The saturation field of the Hubbard model on a two-dimensional net with triangles, 7-rings and three sites per cell

Spin-½ electrons move on an infinite two-dimensional lattice with sites A, B and C in each cell. Each cell's bonds, with the far end's cell offset in brackets, are of three types:
  α: A–B, A–C
  β: B–C
  γ: C–A(0,1), B–A(1,1)
Coordination numbers are 4 for A, and 3 for B and C.

  H = −Σ_bonds t T_ij + Σ_sites U d_i,

with T_ij = Σ_σ (c†_iσ c_jσ + h.c.), n_i = n_i↑ + n_i↓ and d_i = n_i↑ n_i↓. Here t = 1 and U = 4. There is n = 1 electron per site. A field adds −ω times the total Sᶻ. What is the least ω = ω_c at which the state with all spins up is a ground state?

Bounds are rounded outwards (lower ones down, upper ones up), and Lanczos's values of Δ up; a tiny safety margin can shift even round values. Percentages come from the printed bounds.

A lower bound on ω_c. The polarized state cannot hop, and is an eigenstate of H with energy 0 per site. If one flipped spin changes H by Δ, a dilute gas of them wins for ω < −Δ. Apply 2 S⁻_A − S⁻_B − S⁻_C, summed over the cells R with phase exp(ik·R) at k = (0, 0). Lanczos's recursion from this state has the diagonal elements 0, 4, 4, 4, 4 and squared couplings 12, 9, 47/6, 2215/282. Two vectors give Δ = 2 − √(4 + 12) ≤ −2.0000, and further ones −2.4018, −2.4999 and −2.5275.
A larger basis has every configuration, up to translation, that H reaches in a few steps from a flip within one site. With 159 of them, the lowest Δ is about −2.542 at k = (0, 0), −2.280 at (0, π/2), −1.836 at (0, π), −2.464 at (2π/3, −2π/3), −2.305 at (2π/3, 2π/3), −2.439 at (π, 0) and −2.447 at (π, π/2). At k = (0, 0) the proved bounds are:
steps | configurations | ω_c is at least
1 | 13 | 2.0660
2 | 31 | 2.4231
3 | 65 | 2.5130
4 | 105 | 2.5352
6 | 221 | 2.5440
9 | 473 | 2.5448
Going on to 821 configurations adds nothing at this precision.
The flip can also fall apart. A hole at k = (π/3, −π/6) changes H by at most −2.4029, and a distant down electron at k = (0, 0) by at most 0.6278, so ω_c ≥ 1.7751, which is no better.

An upper bound. Spread the terms of one cell of H − ωSᶻ − μ Σ n_i over equivalent places in a cluster operator h, or in several (I, II, …). The whole is then a positive sum of symmetric copies of these, so if all spins up is lowest in each, it is an exact ground state. The table has the least ω for which this was proved, with each type of term's total shared equally and with the shares optimized. In equal sharing, each of several clusters counts once for every symmetric copy that it has per cell. The equivalent sites are B ~ C. Sites are named by position, so B10 is site B of cell (1,0).
row | sites | bonds | equal weights | optimized | excess over 2.5448 | seconds
(a) | B00 C00; A00 B00; B00 A11 | 1β; 1α; 1γ | 5.212 | 5.024 | 97% | 0.1
(b) | A00 B00 C00; B00 C00 A01 | 2α 1β; 1β 1γ | 6.346 | 3.813 | 50% | 0.2
(c) | B00 A11 B11 C11 | 2α 1β 1γ | 3.947 | 3.466 | 36% | 0.1
(d) | A00 B00 C00 A01 | 2α 1β 1γ | 4.588 | 3.385 | 33% | 0.2
(e) | B00 C10 A11 B11 C11 | 2α 1β 2γ | 3.426 | 3.255 | 28% | 0.2
(f) | A00 B00 C00 A01 A11 | 2α 1β 2γ | 3.631 | 3.201 | 26% | 0.2
(g) | A00 B00 C00 A01 B01 C01 | 4α 2β 1γ | 6.876 | 3.174 | 25% | 0.9
(h) | B00 C10 A11 B11 C11 A12 | 2α 1β 3γ | 4.850 | 3.062 | 20% | 0.8
(i) | A00 B00 C00 C10 A11 B11 C11 | 4α 2β 2γ | 5.020 | 3.044 | 20% | 3
(j) | B00 C10 A11 B11 C11 A12 A22 | 2α 1β 4γ | 5.899 | 2.945 | 16% | 3

Row (a), with sites numbered from 1 as listed, has bonds β 12 in I, α 12 in II and γ 12 in III. At ω = 5.03 and μ = 2.082, take
  h on I = −T_12 + 1.428(d_1 + d_2)/2 − 0.796(n_1 + n_2)/2 − 3.353(Sᶻ_1 + Sᶻ_2)/2.
  h on II = −2 T_12 + 2 d_1 + 3.286 d_2 − 1.041 n_1 − 1.684 n_2 − 2.515 Sᶻ_1 − 3.354 Sᶻ_2.
  h on III = −2 T_12 + 2 d_2 + 3.286 d_1 − 1.041 n_2 − 1.684 n_1 − 2.515 Sᶻ_2 − 3.353 Sᶻ_1.
All spins up has −2.4725, −5.6595 and −5.659. With Sᶻ lower by ½, 1, 3/2, … the lowest levels exceed that by about 0.15, 0.002, 1.83, 3.35 on I; 0.68, 0.004, 3.68, 5.87 on II; 0.68, 0.003, 3.68, 5.87 on III. So ω_c ≤ 5.03. The table's 5.024 has a separate certificate, not shown, with less rounded coefficients.

Row (b) has bonds α 12 13, β 23 in I and β 12, γ 23 in II. At ω = 3.82 and μ = 1.727, take
  h on I = −2(T_12 + T_13)/2 − 0.917 T_23 + 3.703 d_1 + 2.823(d_2 + d_3)/2 − 1.689 n_1 − 0.67(n_2 + n_3)/2 − 1.597 Sᶻ_1 − 3.769(Sᶻ_2 + Sᶻ_3)/2.
  h on II = −0.083 T_12 − 2 T_23 + 0.297 d_3 − 0.026 d_1 + 5.203 d_2 − 0.038 n_3 + 0.013 n_1 − 2.797 n_2 − 2.223 Sᶻ_3 − 0.041 Sᶻ_1 − 3.83 Sᶻ_2.
All spins up has −5.042 and −5.869. The levels exceed that by about 0.30, 0.002, 0.05, 1.64, 3.84, 5.37 on I; 0.002, 0.005, 0.02, 0.06, 3.77, 6.09 on II. So ω_c ≤ 3.82. The table's 3.813 has a separate certificate.

Row (g) has bonds α 12 13 45 46, β 23 56, γ 34. At ω = 3.18 and μ = 1.804, take
  h = −0.42 T_12 − 0.748 T_13 − 0.832(T_45 + T_46)/2 − 0.667 T_23 − 0.333 T_56 − 2 T_34 + 0.684 d_1 + 3.316 d_4 + 0.736 d_2 + 6.497 d_3 + 0.767(d_5 + d_6)/2 − 0.276 n_1 − 1.528 n_4 − 0.093 n_2 − 3.301 n_3 − 0.214(n_5 + n_6)/2 − 0.821 Sᶻ_1 − 2.359 Sᶻ_4 − 0.85 Sᶻ_2 − 4.158 Sᶻ_3 − 1.352(Sᶻ_5 + Sᶻ_6)/2.
All spins up has −10.182. The levels exceed that by about 0.06, 0.003, 0.06, 0.06, 0.08, 0.65, 1.25, 1.97, 2.77, 3.45, 7.89, 9.54. So ω_c ≤ 3.18. The table's 3.174 has a separate certificate.

Row (h) has bonds α 34 35, β 45, γ 13 23 56. At ω = 3.07 and μ = 1.783, take
  h = −0.901 T_34 − 1.099 T_35 − T_45 − 1.333(T_13 + T_23)/2 − 0.667 T_56 + 4.045 d_3 − 0.045 d_6 + 1.712(d_1 + d_2)/2 + 1.893 d_4 + 4.395 d_5 − 1.735 n_3 − 0.048 n_6 − 1.227(n_1 + n_2)/2 − 0.45 n_4 − 1.889 n_5 − 2.481 Sᶻ_3 − 0.589 Sᶻ_6 − 1.884(Sᶻ_1 + Sᶻ_2)/2 − 1.517 Sᶻ_4 − 2.739 Sᶻ_5.
All spins up has −9.954. The levels exceed that by about 0.003, 0.004, 0.006, 0.12, 0.66, 1.00, 1.56, 1.88, 3.27, 4.85, 7.77, 9.21. So ω_c ≤ 3.07. The table's 3.062 has a separate certificate.

Row (j) is best, and equal weights reach only 3.426. Result: 2.5448 ≤ ω_c ≤ 2.945. So no larger complex can lie more than 0.4002 per flip below the best of the trial states. The upper bound comes from row (j), by a separate certificate that is not shown.